OHe⁹⁺ at a bond length of 0.1: bounding the mean inverse distance from the nucleus of charge 2 from both sides by a moment bootstrap

An electron moves around two fixed nuclei on the z axis: A, of charge 8, at z = −0.05, and B, of charge 2, at z = 0.05. Its distances are a from A and b from B. E is the ground-state energy. In atomic units, without the constant Coulomb energy between A and B,
  H = −∇²/2 + V, with V = −8/a − 2/b.
Take it as known from a trial state that E ≤ −45.7273. The trial state's other means are not bounds, however. The task is to bound the mean inverse distance from the nucleus of charge 2 in the exact state, without a basis set.

The configurations are |a − b| ≤ 0.1 ≤ a + b. Let c = (a² + b² − 0.01)/(2ab), the cosine of the angle between the directions to A and B. The lowest state is unique and has no nodes, so it is a function of a and b. With Δ = ∇²,
  |∇a|² = 1, |∇b|² = 1, ∇a·∇b = c, Δa = 2/a, Δb = 2/b.
The quantity to bound is the mean of O = 1/b. In the trial state, which comes from a large variational calculation, this mean is about 7.36 (computed).

Let ψ be the lowest state, ⟨X⟩ the mean of X with weight |ψ|², and g = ∇ ln ψ. For any function f, ⟨f(H − E)⟩ = 0, which after integrating by parts reads
  ⟨f|g|²/2 + f(V − E) − Δf/4⟩ = 0.
For any vector field Y, integrating by parts gives
  ⟨Y·g + div Y/2⟩ = 0,
where div(h∇v) = ∇h·∇v + hΔv. Here Y and ∇f must stay bounded near the charges, have no jumps, and grow at most like a power, so that no boundary term is left. The bootstrap keeps a few of these identities, forgets that they come from a wave function, and allows any probability distribution of the configuration and of g that satisfies them. The bound is the most extreme mean of any allowed distribution. An identity that this distribution already satisfies can't improve it alone. One that it violates may not either, if other distributions tie with it. To prove a bound, add the identities with multipliers, so that f and Y become sums. Completing the square in g gives
  ⟨f(V − E) − Δf/4 + div Y/2 − |Y|²/(2f)⟩ ≤ 0, provided that f ≥ 0.
As f ≥ 0, this stays true with E raised to −45.7273. Call the function in these brackets U. Then if O + U ≥ C everywhere, ⟨O⟩ ≥ C, and if O − U ≤ C everywhere, ⟨O⟩ ≤ C. “Proved” means that this was verified rigorously for all configurations by Bernstein subdivision. Proved bounds are rounded outwards. Limits are for ε → 0⁺, and a vanishing probability can still add to a mean that is large there. The distributions are rounded, so they meet even the kept identities only to within about 3% of their terms.

Each round scans a list of 26 simple identities for single additions, taking each f with its matching Y. It also looks for groups, by adding all the identities up to some degree and, if they gain, dropping the least useful in turn. It sets aside additions that gain too little, are numerically doubtful, or would bring more than 6 new identities or 14 in all. Of the rest it keeps the one with the largest estimate of ln(old gap/new gap)/(n + 1), even if another has a better bound. Here n is the number of identities added, and the gap is to the trial state's mean of O. Any other additions shown are picked afterwards, and only if their bounds are worse and don't nearly tie. The tests on the distributions also come afterwards, and play no part in the choice.

First the lower bound. Start with (1), (2) and (3):
  (1) f = 1: ⟨|g|²⟩/2 − 8⟨1/a⟩ − 2⟨1/b⟩ − E = 0.
  (2) Y = ∇a: ⟨∇a·g⟩ + ⟨1/a⟩ = 0.
  (3) Y = ∇b: ⟨∇b·g⟩ + ⟨1/b⟩ = 0.
With f = 0.5 and Y = 4∇a, ⟨O⟩ ≥ 6.86 is proved.
The allowed distribution with the smallest ⟨O⟩ is about this one (computed), which no wave function has:
  probability 0.88 at a = 0.24, b = 0.27 (on the side of A), with g = −8∇a
  probability 0.12 at a = 0.09, b = 0.09 (in the midplane), with g = −8∇a
  probability 3ε at a = ε, b = 0.1 + ε (at A), with g = −8∇a
  probability 2.3ε at a = 0.1 + ε, b = ε (at B), with g = −8∇a

Round 1. Some of the candidate identities, tested on this distribution with E = −45.7273:
  (4) f = b: ⟨b|g|²⟩/2 − ⟨1/b⟩/2 − 2 − 8⟨b/a⟩ − E⟨b⟩ = 0.
    Here the left side is 7.9 − 3.4 − 2.0 − 11.3 + 11.4 ≈ 2.6.
  (5) Y = b∇a: ⟨b∇a·g⟩ + ⟨b/a⟩ + ⟨c⟩/2 = 0.
    Here the left side is −1.99 + 1.41 + 0.43 ≈ −0.15.
  (6) Y = b∇b: ⟨b∇b·g⟩ + 3/2 = 0.
    Here the left side is −1.80 + 1.50 ≈ −0.30.
  (7) Y = a∇a: ⟨a∇a·g⟩ + 3/2 = 0.
    Here the left side is −1.78 + 1.50 ≈ −0.28.
  (8) f = a: ⟨a|g|²⟩/2 − ⟨1/a⟩/2 − 8 − 2⟨a/b⟩ − E⟨a⟩ = 0.
    Here the left side is 7.1 − 4.0 − 8.0 − 2.3 + 10.2 ≈ 3.0.
  (9) Y = a∇b: ⟨a∇b·g⟩ + ⟨a/b⟩ + ⟨c⟩/2 = 0.
    Here the left side is −1.60 + 1.13 + 0.43 ≈ −0.04.
Adding identities to those kept so far would give (computed):
  (4), (5) and (6): ⟨O⟩ ≥ 7.12
  (4), (5), (6), (7) and (8): ⟨O⟩ ≥ 7.27
  (7), (8) and (9): ⟨O⟩ ≥ 6.96
Keep (4), (5), (6), (7) and (8). Leaving one of them out would give, for example (computed):
  (4), (5), (6) and (7) alone: ⟨O⟩ ≥ 7.22
  (4), (5), (6) and (8) alone: ⟨O⟩ ≥ 7.20
With f = 0.5716 − 0.244a + 1.3734b and Y = (4.31 − 2.6a + 12.4b)∇a + (0.88 + b)∇b, ⟨O⟩ ≥ 7.267 is proved.
The allowed distribution with the smallest ⟨O⟩ is about this one (computed), which no wave function has:
  probability 0.29 at a = 0.155, b = 0.115 (on the side of B), with g = −7.71∇a − 1.4∇b
  probability 0.25 at a = 0.139, b = 0.239 (on the axis, on the side of A), with g = −7.98∇a − 1.3∇b
  probability 0.17 at a = 0.24, b = 0.14 (on the axis, on the side of B), with g = −7.69∇a − 1.4∇b
  probability 0.15 at a = 0.045, b = 0.081 (on the side of A), with g = −7.74∇a − 1.4∇b
  probability 0.14 at a = 0.118, b = 0.218 (on the axis, on the side of A), with g = −7.96∇a − 1.3∇b
  probability 0.021ε at a = 1/ε, b = 1/ε + 0.1 (far away, on the axis, on the side of A), with g = −8.68∇a − 0.89∇b

Round 2. Some of the candidate identities, tested on this distribution with E = −45.7273:
  (10) f = b³: ⟨b³|g|²⟩/2 − 3⟨b⟩ − 8⟨b³/a⟩ − 2⟨b²⟩ − E⟨b³⟩ = 0.
    Here the left side tends to +∞.
  (11) Y = b³∇b: ⟨b³∇b·g⟩ + 5⟨b²⟩/2 = 0.
    Here the left side tends to −∞.
  (12) f = ab: ⟨ab|g|²⟩/2 − ⟨a/b⟩/2 − ⟨b/a⟩/2 − 2⟨a⟩ − 8⟨b⟩ − ⟨c⟩/2 − E⟨ab⟩ = 0.
    Here the left side tends to +∞.
  (13) Y = ab∇a: ⟨ab∇a·g⟩ + 3⟨b⟩/2 + ⟨ac⟩/2 = 0.
    Here the left side tends to −∞.
  (14) Y = ab∇b: ⟨ab∇b·g⟩ + 3⟨a⟩/2 + ⟨bc⟩/2 = 0.
    Here the left side tends to −∞.
  (15) f = a²: ⟨a²|g|²⟩/2 − 3/2 − 2⟨a²/b⟩ − 8⟨a⟩ − E⟨a²⟩ = 0.
    Here the left side tends to +∞.
  (16) Y = a²∇a: ⟨a²∇a·g⟩ + 2⟨a⟩ = 0.
    Here the left side tends to −∞.
  (17) Y = a²∇b: ⟨a²∇b·g⟩ + ⟨a²/b⟩ + ⟨ac⟩ = 0.
    Here the left side tends to −∞.
  (18) f = a²b: ⟨a²b|g|²⟩/2 − ⟨a²/b⟩/2 − 3⟨b⟩/2 − 2⟨a²⟩ − 8⟨ab⟩ − ⟨ac⟩ − E⟨a²b⟩ = 0.
    Here the left side tends to +∞.
  (19) Y = a²b∇a: ⟨a²b∇a·g⟩ + 2⟨ab⟩ + ⟨a²c⟩/2 = 0.
    Here the left side tends to −∞.
  (20) Y = a²b∇b: ⟨a²b∇b·g⟩ + 3⟨a²⟩/2 + ⟨abc⟩ = 0.
    Here the left side tends to −∞.
  (9) as above.
    Here the left side is −1.37 + 0.99 + 0.38 ≈ 0.00.
  (21) Y = b³∇a: ⟨b³∇a·g⟩ + ⟨b³/a⟩ + 3⟨b²c⟩/2 = 0.
    Here the left side tends to −∞.
Adding identities to those kept so far would give (computed):
  (12), (13) and (14): ⟨O⟩ ≥ 7.275
  (15), (16) and (17): ⟨O⟩ ≥ 7.277
  (18), (19) and (20): ⟨O⟩ ≥ 7.277
  (9): no gain (meaning under about 1% of what is left to gain)
  (10), (11) and (21): ⟨O⟩ ≥ 7.323
Keep (10), (11) and (21). Leaving one of them out would give, for example (computed):
  (10) and (11) alone: ⟨O⟩ ≥ 7.272
  (10) and (21) alone: ⟨O⟩ ≥ 7.296
With f = 0.54255 − 0.107a + 1.366b + 0.105b³ and Y = (4.173 − 1.5a + 12b + 8b³)∇a + (0.794 + 1.6b − 7b³)∇b, ⟨O⟩ ≥ 7.321 is proved.
The allowed distribution with the smallest ⟨O⟩ is about this one (computed), which no wave function has:
  probability 0.417 at a = 0.257, b = 0.288 (on the side of A), with g = −8.16∇a − 1.2∇b
  probability 0.39 at a = 0.122, b = 0.091 (on the side of B), with g = −7.78∇a − 1.4∇b
  probability 0.16 at a = 0.054, b = 0.154 (on the axis, on the side of A), with g = −7.99∇a − 1.4∇b
  probability 0.033 at a = 0.04, b = 0.06 (between A and B, on the side of A), with g = −7.79∇a − 1.4∇b
  probability 0.39ε at a = ε, b = 0.1 + ε (at A), with g = −7.92∇a − 1.4∇b
  probability 0.00094ε³ at a = 1/ε, b = 1/ε + 0.1 (far away, on the axis, on the side of A), with g = −76.2∇a + 66.7∇b

Round 3. Some of the candidate identities, tested on this distribution with E = −45.7273:
  (9) as above.
    Here the left side is −1.31 + 0.97 + 0.37 ≈ 0.03.
  (22) Y = b²∇a: ⟨b²∇a·g⟩ + ⟨b²/a⟩ + ⟨bc⟩ = 0.
    Here the left side is −0.385 + 0.238 + 0.156 ≈ 0.009.
Adding identities to those kept so far would give (computed):
  (9): ⟨O⟩ ≥ 7.326
  (22): ⟨O⟩ ≥ 7.335
Keep (22). With f = 0.52543 − 0.095a + 1.216b + 1.99b³ and Y = (4.0814 − 1.3a + 10.2b + 2.7b² + 17b³)∇a + (0.662 + 1.9b + 2b³)∇b, ⟨O⟩ ≥ 7.333 is proved.
The allowed distribution with the smallest ⟨O⟩ is about this one (computed), which no wave function has:
  probability 0.423 at a = 0.236, b = 0.275 (on the side of A), with g = −8.12∇a − 1.4∇b
  probability 0.25 at a = 0.153, b = 0.117 (on the side of B), with g = −7.83∇a − 1.4∇b
  probability 0.2 at a = 0.083, b = 0.071 (on the side of B), with g = −7.8∇a − 1.3∇b
  probability 0.12 at a = 0.038, b = 0.138 (on the axis, on the side of A), with g = −7.97∇a − 1.3∇b
  probability 0.007 at a = 0.54, b = 0.64 (on the axis, on the side of A), with g = −8.72∇a − 1.4∇b

Round 4. Some of the candidate identities, tested on this distribution with E = −45.7273:
  (9) as above.
    Here the left side is −1.30 + 0.96 + 0.37 ≈ 0.03.
  (23) Y = b²∇b: ⟨b²∇b·g⟩ + 2⟨b⟩ = 0.
    Here the left side is −0.365 + 0.362 ≈ −0.003.
  (17) as above.
    Here the left side is −0.280 + 0.160 + 0.133 ≈ 0.013.
  (12) as above.
    Here the left side is 1.59 − 0.48 − 0.65 − 0.33 − 1.45 − 0.37 + 1.65 ≈ −0.04.
Adding identities to those kept so far would give (computed):
  (9): ⟨O⟩ ≥ 7.3370
  (17): ⟨O⟩ ≥ 7.3352
  (12) and (23): ⟨O⟩ ≥ 7.3452
Keep (12) and (23). Leaving one of them out would give, for example (computed):
  (23) alone: ⟨O⟩ ≥ 7.3420
  (12) alone: no gain
With f = 0.52898 − 0.038a + 1.3982b − 0.08ab + 0.314b³ and Y = (4.1346 − a + 11.4b + 6b² − 4.5b³)∇a + (0.75 + 2.6b − 6.4b² + 7.5b³)∇b, ⟨O⟩ ≥ 7.3443 is proved.

Now the upper bound. Start with (1), (2) and (3).
With f = 0.35 and Y = 2.8∇a + 1.7∇b, ⟨O⟩ ≤ 13 is proved.
The allowed distribution with the largest ⟨O⟩ is about this one (computed), which no wave function has:
  probability 1 at a = 0.2, b = 0.3 (on the axis, on the side of A), with g = −8∇a − 4.86∇b
  probability 9.6ε at a = 0.1 + ε, b = ε (at B), with g = −8∇a − 4.86∇b
  probability 7.9ε at a = ε, b = 0.1 + ε (at A), with g = −8∇a − 4.86∇b

Round 1. Some of the candidate identities, tested on this distribution with E = −45.7273:
  (12) as above.
    Here the left side is 4.96 − 0.81 − 1.15 − 0.40 − 2.40 − 0.50 + 2.74 ≈ 2.44.
  (13) as above.
    Here the left side is −0.772 + 0.450 + 0.100 ≈ −0.222.
  (14) as above.
    Here the left side is −0.772 + 0.300 + 0.150 ≈ −0.322.
  (4) as above.
    Here the left side is 24.8 − 6.5 − 2.0 − 18.3 + 13.7 ≈ 11.7.
  (5) as above.
    Here the left side is −3.86 + 2.29 + 0.50 ≈ −1.07.
  (6) as above.
    Here the left side is −3.86 + 1.50 ≈ −2.36.
  (7) as above.
    Here the left side is −2.57 + 1.50 ≈ −1.07.
Adding identities to those kept so far would give (computed):
  (12), (13) and (14): no gain
  (4), (5), (6) and (7): ⟨O⟩ ≤ 8.8
Keep (4), (5), (6) and (7). Leaving one of them out would give, for example (computed):
  (4), (5) and (6) alone: ⟨O⟩ ≤ 11.6
  (4), (5) and (7) alone: ⟨O⟩ ≤ 11.7
With f = 0.505 + 0.006b and Y = (3.05 − 4a + 10b)∇a + (2.3 − 6b)∇b, ⟨O⟩ ≤ 8.83 is proved.
The allowed distribution with the largest ⟨O⟩ is about this one (computed), which no wave function has:
  probability 0.706 at a = 0.098, b = 0.133 (on the side of A), with g = −7.88∇a − 2.97∇b
  probability 0.2 at a = 0.16, b = 0.06 (on the axis, on the side of B), with g = −5.96∇a − 3.84∇b
  probability 0.094 at a = 0.5, b = 0.6 (on the axis, on the side of A), with g = −13.9∇a + 2.6∇b
  probability 1.3ε at a = ε, b = 0.1 + ε (at A), with g = −8.01∇a − 3.36∇b
  probability 0.0025ε at a = 1/ε + 0.1, b = 1/ε (far away, on the axis, on the side of B), with g = −1000∇a + 1000∇b

Round 2. Some of the candidate identities, tested on this distribution with E = −45.7273:
  (9) as above.
    Here the left side is −1.41 + 1.13 + 0.38 ≈ 0.10.
  (24) f = b²: ⟨b²|g|²⟩/2 − 3/2 − 8⟨b²/a⟩ − 2⟨b⟩ − E⟨b²⟩ = 0.
    Here the left side tends to +∞.
  (22) as above.
    Here the left side is −0.512 + 0.215 + 0.133 ≈ −0.164.
  (23) as above.
    Here the left side is −0.492 + 0.330 ≈ −0.162.
  (12) as above.
    Here the left side tends to +∞.
  (13) as above.
    Here the left side is −0.428 + 0.247 + 0.064 ≈ −0.117.
  (14) as above.
    Here the left side is −0.413 + 0.226 + 0.067 ≈ −0.120.
  (8) as above.
    Here the left side is 8.06 − 4.97 − 8.00 − 2.26 + 6.89 ≈ −0.28.
Adding identities to those kept so far would give (computed):
  (9): ⟨O⟩ ≤ 8.71
  (22), (23) and (24): ⟨O⟩ ≤ 8.32
  (12), (13) and (14): ⟨O⟩ ≤ 8.53
  (8) and (9): ⟨O⟩ ≤ 8.71
Keep (22), (23) and (24). With f = 0.56 − 1.35b + b² and Y = (3.32 − 4a + 2b − b²)∇a + (1.73 − 8b + 5b²)∇b, ⟨O⟩ ≤ 8.36 is proved.
The allowed distribution with the largest ⟨O⟩ is about this one (computed), which no wave function has:
  probability 0.381 at a = 0.195, b = 0.267 (on the side of A), with g = −11.1∇a + 0.18∇b
  probability 0.35 at a = 0.115, b = 0.131 (on the side of A), with g = −7.76∇a − 1.9∇b
  probability 0.23 at a = 0.162, b = 0.062 (on the axis, on the side of B), with g = −5.82∇a − 2.61∇b
  probability 0.039 at a = 0.0125, b = 0.0875 (between A and B, on the side of A), with g = −7.65∇a − 2.38∇b

Round 3. Some of the candidate identities, tested on this distribution with E = −45.7273:
  (16) as above.
    Here the left side is −0.251 + 0.305 ≈ 0.054.
  (15) as above.
    Here the left side is 1.27 − 1.50 − 0.37 − 1.22 + 1.15 ≈ −0.67.
  (17) as above.
    Here the left side is −0.235 + 0.187 + 0.135 ≈ 0.087.
  (9) as above.
    Here the left side is −1.37 + 1.19 + 0.40 ≈ 0.22.
Adding identities to those kept so far would give (computed):
  (16): ⟨O⟩ ≤ 8.01
  (15), (16) and (17): ⟨O⟩ ≤ 7.84
  (17): ⟨O⟩ ≤ 7.88
  (9): ⟨O⟩ ≤ 7.80
Keep (9). With f = 0.568 − 1.66b + 1.3b² and Y = (3.9 − 3.5a − 4.7b − 3b²)∇a + (1.04 + 3.8a − 7.3b + 9b²)∇b, ⟨O⟩ ≤ 7.83 is proved.
The allowed distribution with the largest ⟨O⟩ is about this one (computed), which no wave function has:
  probability 0.43 at a = 0.065, b = 0.112 (on the side of A), with g = −7.8∇a − 1.5∇b
  probability 0.34 at a = 0.203, b = 0.273 (on the side of A), with g = −7.95∇a − 2.3∇b
  probability 0.13 at a = 0.156, b = 0.056 (on the axis, on the side of B), with g = −6.43∇a − 2.61∇b
  probability 0.1 at a = 0.35, b = 0.25 (on the axis, on the side of B), with g = −5.6∇a − 4.73∇b

Round 4. Some of the candidate identities, tested on this distribution with E = −45.7273:
  (17) as above.
    Here the left side is −0.303 + 0.173 + 0.134 ≈ 0.004.
  (15) as above.
    Here the left side is 1.57 − 1.50 − 0.35 − 1.22 + 1.43 ≈ −0.07.
  (16) as above.
    Here the left side is −0.313 + 0.305 ≈ −0.008.
  (12) as above.
    Here the left side is 1.60 − 0.50 − 0.66 − 0.30 − 1.39 − 0.38 + 1.46 ≈ −0.17.
  (13) as above.
    Here the left side is −0.318 + 0.260 + 0.067 ≈ 0.009.
  (14) as above.
    Here the left side is −0.303 + 0.228 + 0.072 ≈ −0.003.
Adding identities to those kept so far would give (computed):
  (17): no gain
  (15), (16) and (17): ⟨O⟩ ≤ 7.71
  (12), (13) and (14): ⟨O⟩ ≤ 7.61
  (16): ⟨O⟩ ≤ 7.80
Keep (12), (13) and (14). Leaving one of them out would give, for example (computed):
  (12) and (13) alone: ⟨O⟩ ≤ 7.77
  (12) and (14) alone: ⟨O⟩ ≤ 7.68
With f = 0.6437 − 1.606b + ab + 0.2b² and Y = (4.688 − 6.5a − 6b + 30ab − 9b²)∇a + (0.89 + 7a − 5.6b − 26ab + 10b²)∇b, ⟨O⟩ ≤ 7.63 is proved.

Together, 7.3443 ≤ ⟨O⟩ ≤ 7.63.